Testing second-order perturbation theory for a quadratic-plus-quartic potential in three dimensions

(a) A particle in three dimensions has H = −∇² + V with V = r⁴/2 + r² (ħ²/2m = 1). E₀ is its lowest energy with angular momentum ℓ = 2. Let C be the energy through second order in P = r⁴/2. First order is too high and the second-order term is negative, which suggests E₀ ≥ C. Prove or refute this.
(b) As in (a), with ℓ = 3.

Bounds are rounded outwards (lower ones down, upper ones up), and in the proof C is rounded towards E₀. Gaps and percentages come from the rounded numbers as printed.

(a) Writing ψ = r²Yf(r), with Y a spherical harmonic, makes f a radial function in 7 dimensions, with ∇²f = f″ + 6f′/r and weight r⁶.

Without P the state is φ = e^(−r²/2), at energy 7. Averaging over the normalized φ², ⟨rⁿ⁺²⟩/⟨rⁿ⟩ = (n + 7)/2, so ⟨r²⟩ = 7/2, ⟨r⁴⟩ = 63/4, ⟨r⁶⟩ = 693/8 and ⟨r⁸⟩ = 9009/16. Then the first order is ⟨r⁴/2⟩ = 63/8. The correction gφ solves −∇²g + 2rg′ = 63/8 − r⁴/2, and matching powers gives g = −r⁴/16 − 9r²/16. The second order is
  ⟨g(P − 63/8)⟩ = ⟨−r⁸/32 − 9r⁶/32 + 63r⁴/128 + 567r²/128⟩ = −9009/512 − 6237/256 + 3969/512 + 3969/256 = −1197/64
so C = 7 + 63/8 − 1197/64 = −245/64 < −3.828.

For real W(r), integrating ‖f′ + Wf‖² by parts gives H = A†A + U, with A = d/dr + W and U = V + div W − W², where div W = W′ + 6W/r (it is enough to treat f that vanish near r = 0). As A†A ≥ 0, E₀ ≥ inf U, and a number lies under U if the difference can be written with no negative term. With W = ar, U = r⁴/2 + (1 − a²)r² + 7a, and inf U is largest near a = 1.74. For W = 5r/3,
  div W = 35/3 and W² = 25r²/9
  U = r⁴/2 − 16r²/9 + 35/3
  U − 817/81 = r⁴/2 − 16r²/9 + 128/81 = (1/2)(r² − 16/9)² ≥ 0
so E₀ ≥ 817/81 > 10.086. That exceeds C, so the claim is true here.

Upper bound. The mean energy of any trial state is at least E₀. The state f = e^(−ar²/2) has ⟨rⁿ⁺²⟩/⟨rⁿ⟩ = (n + 7)/(2a), and kinetic energy 7a/2. So ⟨H⟩ = 7a/2 + 63/(8a²) + 7/(2a), which has a minimum near a = 1.85, and a = 9/5 gives E₀ ≤ 63/10 + 175/72 + 35/18 = 427/40 = 10.675.

A more flexible state does better. Take f = (1 + 3r²/8)φ with φ = e^(−9r²/8), so that f′/φ = −27r³/32 − 3r/2. Averaging over the normalized φ², ⟨rⁿ⁺²⟩/⟨rⁿ⟩ = 2(n + 7)/9, so ⟨r²⟩ = 14/9, ⟨r⁴⟩ = 28/9, ⟨r⁶⟩ = 616/81 and ⟨r⁸⟩ = 16016/729. Then
  norm = ⟨9r⁴/64 + 3r²/4 + 1⟩ = 7/16 + 7/6 + 1 = 125/48
  kinetic = ⟨729r⁶/1024 + 81r⁴/32 + 9r²/4⟩ = 693/128 + 63/8 + 7/2 = 2149/128
  potential = ⟨9r⁸/128 + 33r⁶/64 + 5r⁴/4 + r²⟩ = 1001/648 + 847/216 + 35/9 + 14/9 = 3535/324
and E₀ ≤ (2149/128 + 3535/324)/(125/48) < 10.637.

So 10.086 ≤ E₀ ≤ 10.637, a gap of 5.2% of the height above the bottom of the well. Numerically (uncertified) E₀ ≈ 10.6310. On the same scale the lower bound misses it by 5.1%, and the upper bounds 10.675 and 10.637 by 0.41% and 0.056%. C ≈ −3.8281 lies below the numerical E₀ by 136% of that scale.

(b) Writing ψ = r³Yf(r), with Y a spherical harmonic, makes f a radial function in 9 dimensions, with ∇²f = f″ + 8f′/r and weight r⁸.

Without P the state is φ = e^(−r²/2), at energy 9. Averaging over the normalized φ², ⟨rⁿ⁺²⟩/⟨rⁿ⟩ = (n + 9)/2, so ⟨r²⟩ = 9/2, ⟨r⁴⟩ = 99/4, ⟨r⁶⟩ = 1287/8 and ⟨r⁸⟩ = 19305/16. Then the first order is ⟨r⁴/2⟩ = 99/8. The correction gφ solves −∇²g + 2rg′ = 99/8 − r⁴/2, and matching powers gives g = −r⁴/16 − 11r²/16. The second order is
  ⟨g(P − 99/8)⟩ = ⟨−r⁸/32 − 11r⁶/32 + 99r⁴/128 + 1089r²/128⟩ = −19305/512 − 14157/256 + 9801/512 + 9801/256 = −2277/64
so C = 9 + 99/8 − 2277/64 = −909/64 < −14.203.

For real W(r), integrating ‖f′ + Wf‖² by parts gives H = A†A + U, with A = d/dr + W and U = V + div W − W², where div W = W′ + 8W/r (it is enough to treat f that vanish near r = 0). With W = ar, U = r⁴/2 + (1 − a²)r² + 9a, and inf U is largest near a = 1.85. For W = 2r,
  div W = 18 and W² = 4r²
  U = r⁴/2 − 3r² + 18
  U − 27/2 = r⁴/2 − 3r² + 9/2 = (1/2)(r² − 3)² ≥ 0
so E₀ ≥ 27/2 = 13.5. That exceeds C, so the claim is true here.

Upper bound. The state f = e^(−ar²/2) has ⟨rⁿ⁺²⟩/⟨rⁿ⟩ = (n + 9)/(2a), and kinetic energy 9a/2. So ⟨H⟩ = 9a/2 + 99/(8a²) + 9/(2a), which has a minimum near a = 1.95, and a = 2 gives E₀ ≤ 9 + 99/32 + 9/4 = 459/32 < 14.344.

A more flexible state does better. Take f = (1 + r²)φ with φ = e^(−5r²/4), so that f′/φ = −5r³/2 − r/2. Averaging over the normalized φ², ⟨rⁿ⁺²⟩/⟨rⁿ⟩ = (n + 9)/5, so ⟨r²⟩ = 9/5, ⟨r⁴⟩ = 99/25, ⟨r⁶⟩ = 1287/125 and ⟨r⁸⟩ = 3861/125. Then
  norm = ⟨r⁴ + 2r² + 1⟩ = 99/25 + 18/5 + 1 = 214/25
  kinetic = ⟨25r⁶/4 + 5r⁴/2 + r²/4⟩ = 1287/20 + 99/10 + 9/20 = 747/10
  potential = ⟨r⁸/2 + 2r⁶ + 5r⁴/2 + r²⟩ = 3861/250 + 2574/125 + 99/10 + 9/5 = 5967/125
and E₀ ≤ (747/10 + 5967/125)/(214/25) = 30609/2140 < 14.304.

So 13.500 ≤ E₀ ≤ 14.304, a gap of 5.6% of the height above the bottom of the well. Numerically (uncertified) E₀ ≈ 14.2926. On the same scale the lower bound misses it by 5.5%, and the upper bounds 14.344 and 14.304 by 0.36% and 0.080%. C ≈ −14.2031 lies below the numerical E₀ by 199% of that scale.